Gap of a frustration-free condensate with 3 modes

N bosons with annihilators a, b, c have the Hamiltonian H/N, where H = B₁†B₁ + 2B₂†B₂ + B₃†B₃ and
B₁ = a² − bc
B₂ = ac − b²
B₃ = bc − c²
Bound the least nonzero level Δ as N → ∞.

All bounds are rounded outwards (lower ones down, upper ones up). The percentage width comes from the printed bounds.

H is a sum of positive terms hᵢⱼ, one for each pair of particles. On monomials in the creation operators it acts by differentiation, and is an integer matrix. Two particles: H = [[2,−1,0], [−2,2,−2], [0,−1,2]] on a²,bc,c²; H = [[2,−4], [−2,4]] on ac,b²; and H = 0 on any other pair. So a pair term has norm 6.

Upper bounds. A condensate φ on which every B vanishes has zero energy. Move one boson to an eigenvector of the weighted sum of ∇B∇Bᵀ/|φ|². That state is an eigenstate of H/N up to an error of order 1/√N, so each nonzero eigenvalue x is at least Δ. For example, by amplitudes a:b:c,
1:1:1 has [[6,−6,0], [−6,10,−4], [0,−4,4]]/3, x(3x² − 20x + 24) = 0, so Δ ≤ (10 − 2√7)/3 ≤ 1.56950.

Lower bounds. H² sums products of pair terms that coincide (≥ 0), share one particle (T) or are disjoint (R ≥ 0). If T + tR ≥ κH for n particles and some fixed t, averaging over the n-subsets of N particles gives T + tR(n − 3)/(N − 3) ≥ κH(N − 2)/(n − 2). For large N the left side is at most H², so Δ ≥ κ/(n − 2). For n = 3, κ is the least generalized eigenvalue away from the zero mode. On the class of connected states on which H acts:
a³,a²b,a²c,ab²,abc,ac²,b³,b²c,bc²,c³: H = [[6,0,0,0,−1,0,0,0,0,0], [0,2,0,0,0,0,0,−2,0,0], [0,0,6,−4,0,0,0,0,−2,0], [0,0,−4,4,0,0,0,0,0,0], [−6,0,0,0,4,−2,−12,0,0,0], [0,0,0,0,−1,6,0,−4,0,0], [0,0,0,0,−2,0,12,0,0,0], [0,−2,0,0,0,−4,0,8,−2,0], [0,0,−2,0,0,0,0,−2,6,−6], [0,0,0,0,0,0,0,0,−2,6]], T = [[24,0,0,0,−6,0,12,0,0,0], [0,2,0,0,0,8,0,−12,2,0], [0,0,26,−16,0,0,0,4,−16,6], [0,0,−16,8,0,0,0,0,8,0], [−36,0,0,0,28,−12,−120,8,0,0], [0,8,0,0,−6,24,12,−32,8,0], [12,0,0,0,−20,4,96,0,0,0], [0,−12,4,0,4,−32,0,48,−20,12], [0,2,−16,8,0,8,0,−20,34,−48], [0,0,2,0,0,0,0,4,−16,30]], κ(κ − 4)(κ⁷ − 20κ⁶ + 104κ⁵ + 176κ⁴ − 2256κ³ + 1568κ² + 9088κ − 4608) = 0, κ = −3.662
That proves nothing.

Lower bounds on Δ as n grows. Knabe's version uses only the n-particle gap ε and the pair term's norm, and the other columns are κ/(n − 2):
n | largest matrix | gap ε of H ≥ | Knabe (ε − 6)/(n − 2) | t = 0 | t = 1 | t = 100 | seconds
3 | 10 | 0.4301 | none | fails (≈ −3.7) | fails (≈ −3.7) | fails (≈ −3.7) | 0.01
4 | 15 | 1.544 | none | fails (≈ −2.0) | fails (≈ −1.0) | 0.458 | 0.01
5 | 21 | 3.146 | none | fails (≈ −0.87) | fails (≈ −0.014) | 1.559 | 0.01
7 | 36 | 7.288 | 0.2576 | fails (≈ −0.18) | 0.881 | 1.5645 | 0.02
10 | 66 | 13.71 | 0.963 | 0.210 | 1.40 | 1.5666 | 0.04
15 | 136 | 21.57 | 1.19 | 0.420 | 1.470 | 1.5678 | 0.09
25 | 351 | 37.27 | 1.35 | 0.565 | 1.513 | 1.56858 | 0.7

So 1.56858 ≤ Δ ≤ 1.56950, a width of 0.059% of the upper bound. A worst state (uncertified) at n = 25, t = 100 has mean composition 34:32:34%, against 33:33:33% (100% in all before rounding) for the best condensate above.